Weighted cluster bounds for the infinite-U Hubbard model on the chain of linked squares at n = 3/8

Spin-½ electrons move on an infinite one-dimensional lattice with sites A, B, C and D in each cell, and the operators c are projected so that no site is doubly occupied. Each cell's bonds, with the far end's cell offset in brackets, are of two types:
  α (in squares): A–B, A–C, B–D, C–D
  β (links): D–A(1)
Coordination numbers are 3 for A and D, and 2 for B and C.

  H = −Σ_bonds t T_ij,

with T_ij = Σ_σ (c†_iσ c_jσ + h.c.) and n_i = n_i↑ + n_i↓. Here t = 1. There are n = 3/8 electrons per site, or 3/2 per cell, and e is the ground-state energy per site. How well do clusters of 2 to 10 sites bound e from below?

Bounds are rounded outwards (lower ones down, upper ones up), and levels are rounded down unless marked “about”. Unless stated otherwise, gaps and percentages come from the printed numbers.

Single bonds. Sharing each site's terms equally among its bonds writes H − μ Σ n_i, with μ = −2.4, as a sum of two-site operators h.
  α, 4 per cell (1 = A, 2 = B): h = −T_12 + 0.8 n_1 + 1.2 n_2. With N = 0 to 2 electrons the lowest levels are 0, 1 − 0.2√26 ≥ −0.0199 and 2.
  β, 1 per cell (1 = D, 2 = A): h = −T_12 + 0.8(n_1 + n_2). The levels are 0, −0.2 and 1.6.
A cell has ⟨Σ n_i⟩ = 1.5, so e ≥ [4 × (−0.0199) − 0.2 − 2.4 × 1.5]/4 = −0.9699.

Upper bounds come from trial states. Uncorrelated sites, filled at random, have energy 0. A Fermi sea with one fixed spin direction on each site (a net spin of 0.19 per site) gives e ≤ −0.6128. Matrix-product states of bond dimension 16, 40 and 100 give e ≤ −0.6831, −0.6844 and −0.6847. A gap is the distance from a lower bound to −0.6847, relative to the energy 0.6847 gained over the uncorrelated sites.

Anderson's clusters. Averaging a ground state over the lattice's symmetries keeps its energy and gives equivalent terms equal means. The equivalent sites are A ~ D and B ~ C. So if a cluster operator h has the same total coefficient, for each type of term, as one cell of H − μ Σ n_i, then 4e − 1.5μ = ⟨h⟩, which is at least the lowest level λ of h over all sectors of particle number and Sᶻ. Each bound has its own best μ, and a cluster's means refer to a mixture of the lowest states of h with the right density. The table gives the lower bound on e when each total is shared equally, and when the shares are optimized. Sites are named by position, so B1 is site B of cell 1.
row | sites | shape | bonds | largest sector | equal weights | optimized | gap | seconds
(a) | B0 D0 A1 | path | 1α 1β | 6 | −1.0308 | −0.8934 | 30% | <0.1
(b) | B0 C0 D0 A1 | star | 2α 1β | 12 | −0.7966 | −0.7789 | 14% | <0.1
(c) | A0 B0 C0 D0 A1 | 4-ring, one dangling site | 4α 1β | 30 | −0.7770 | −0.7525 | 9.9% | <0.1
(d) | D0 A1 B1 C1 D1 A2 | 4-ring, two dangling sites | 4α 2β | 90 | −0.7629 | −0.7265 | 6.1% | <0.1
(e) | A0 B0 C0 D0 A1 B1 C1 | 4-ring, three dangling sites | 6α 1β | 210 | −0.7304 | −0.7126 | 4.1% | 0.1
(f) | A0 B0 C0 D0 A1 B1 C1 D1 | two 4-rings | 8α 1β | 560 | −0.7310 | −0.7072 | 3.3% | 0.2
(g) | A0 B0 C0 D0 A1 B1 C1 D1 A2 | two 4-rings, one dangling site | 8α 2β | 1680 | −0.7250 | −0.7008 | 2.4% | 0.8
(h) | D0 A1 B1 C1 D1 A2 B2 C2 D2 A3 | two 4-rings, two dangling sites | 8α 3β | 4200 | −0.7396 | −0.6998 | 2.2% | 2
With equal weights (f) and (h) each lose to some smaller cluster. Optimized, (e) with 7 sites beats every equal-weight row.

Number the sites as listed, from 1. Row (a) has bonds α 12, β 23. Its optimized weights, at μ = −1.38, round to
  h = −4 T_12 − T_23 + 3.13 n_2 − 0.37 n_3 + 2.76 n_1.
With 0, 1, 2, … electrons the lowest levels are about 0.00, −1.504, −1.501, 5.52. The proved minimum gives e ≥ [−1.5041 − 1.38 × 1.5]/4 ≥ −0.8936. A separate certificate, not shown, has less rounded coefficients, and its own minimum over all particle numbers gives −0.8934.

Row (c) has bonds α 12 13 24 34, β 45. Its optimized weights, at μ = −1.17, round to
  h = −1.1(T_12 + T_13)/2 − 2.9(T_24 + T_34)/2 − T_45 + 0.6 n_1 + 1.37 n_4 + 0.37 n_5 + 2.34(n_2 + n_3)/2.
The levels are about 0.00, −1.253, −1.255, −0.55, 1.10, 4.68. The proved minimum gives e ≥ [−1.2549 − 1.17 × 1.5]/4 ≥ −0.7525.

Row (d) has bonds α 23 24 35 45, β 12 56. Its optimized weights, at μ = −0.7, round to
  h = −4(T_23 + T_24 + T_35 + T_45)/4 − (T_12 + T_56)/2 − 0.06(n_1 + n_6)/2 + 1.46(n_2 + n_5)/2 + 1.4(n_3 + n_4)/2.
The levels are about 0.00, −1.38, −1.856, −1.856, −1.58, 0.04, 2.80. The proved minimum gives e ≥ [−1.8558 − 0.7 × 1.5]/4 ≥ −0.7265.

Row (g) has bonds α 12 13 24 34 56 57 68 78, β 45 89. In its certificate, at μ = −0.77, h is the sum over rows of the coefficient times the average of the operators.
operators | equal share | mean at equal shares (uncertified) | optimized coefficient, rounded
T_ij on α bonds, total −4:
  T_12, T_13 | 1/4 | 0.63 | −0.48
  T_24, T_34 | 1/4 | 0.56 | −1.27
  T_56, T_57 | 1/4 | 0.59 | −1.45
  T_68, T_78 | 1/4 | 0.57 | −0.8
T_ij on β bonds, total −1:
  T_45 | 1/2 | 0.47 | −0.87
  T_89 | 1/2 | 0.63 | −0.13
n_i on A and D, total 1.54:
  n_1 | 1/5 | 0.43 | 0.13
  n_4 | 1/5 | 0.43 | 0.54
  n_5 | 1/5 | 0.46 | 0.6
  n_8 | 1/5 | 0.49 | 0.26
  n_9 | 1/5 | 0.24 | 0.01
n_i on B and C, total 1.54:
  n_2, n_3 | 1/2 | 0.35 | 0.66
  n_6, n_7 | 1/2 | 0.33 | 0.88
The levels are about 0.00, −1.04, −1.53, −1.649, −1.647, −1.53, −0.99, −0.18, 1.02, 3.08. The proved minimum gives e ≥ [−1.6489 − 0.77 × 1.5]/4 ≥ −0.7010. A separate certificate with less rounded coefficients gives −0.7008. Equal weights let ⟨n_8⟩ exceed ⟨n_9⟩ by 0.25, and the optimum brings both to about 0.42.

Reweighting (g) gains 0.0242, or 60% of its gap at equal weights. By the unrounded bounds of separate runs, reweighting only n_i gives 30% of that gain and only T_ij gives 25%.

The gap 0.0161 of (g) splits among the terms of H by the difference of their uncertified means:
term | coefficient per site | mean in the bound | in the best trial state | part of the gap
T_ij on α bonds | −1 | 0.56989 | 0.56369 | 0.00620
T_ij on β bonds | −0.25 | 0.52351 | 0.48425 | 0.00982
These approximate parts add up to 0.01602.

Result: −0.6998 ≤ e ≤ −0.6847, a gap of 2.2%. The lower bound comes from row (h), by a separate certificate that is not shown. The best mean-field energy found, −0.6128, is too high by 0.0719 to 0.0870.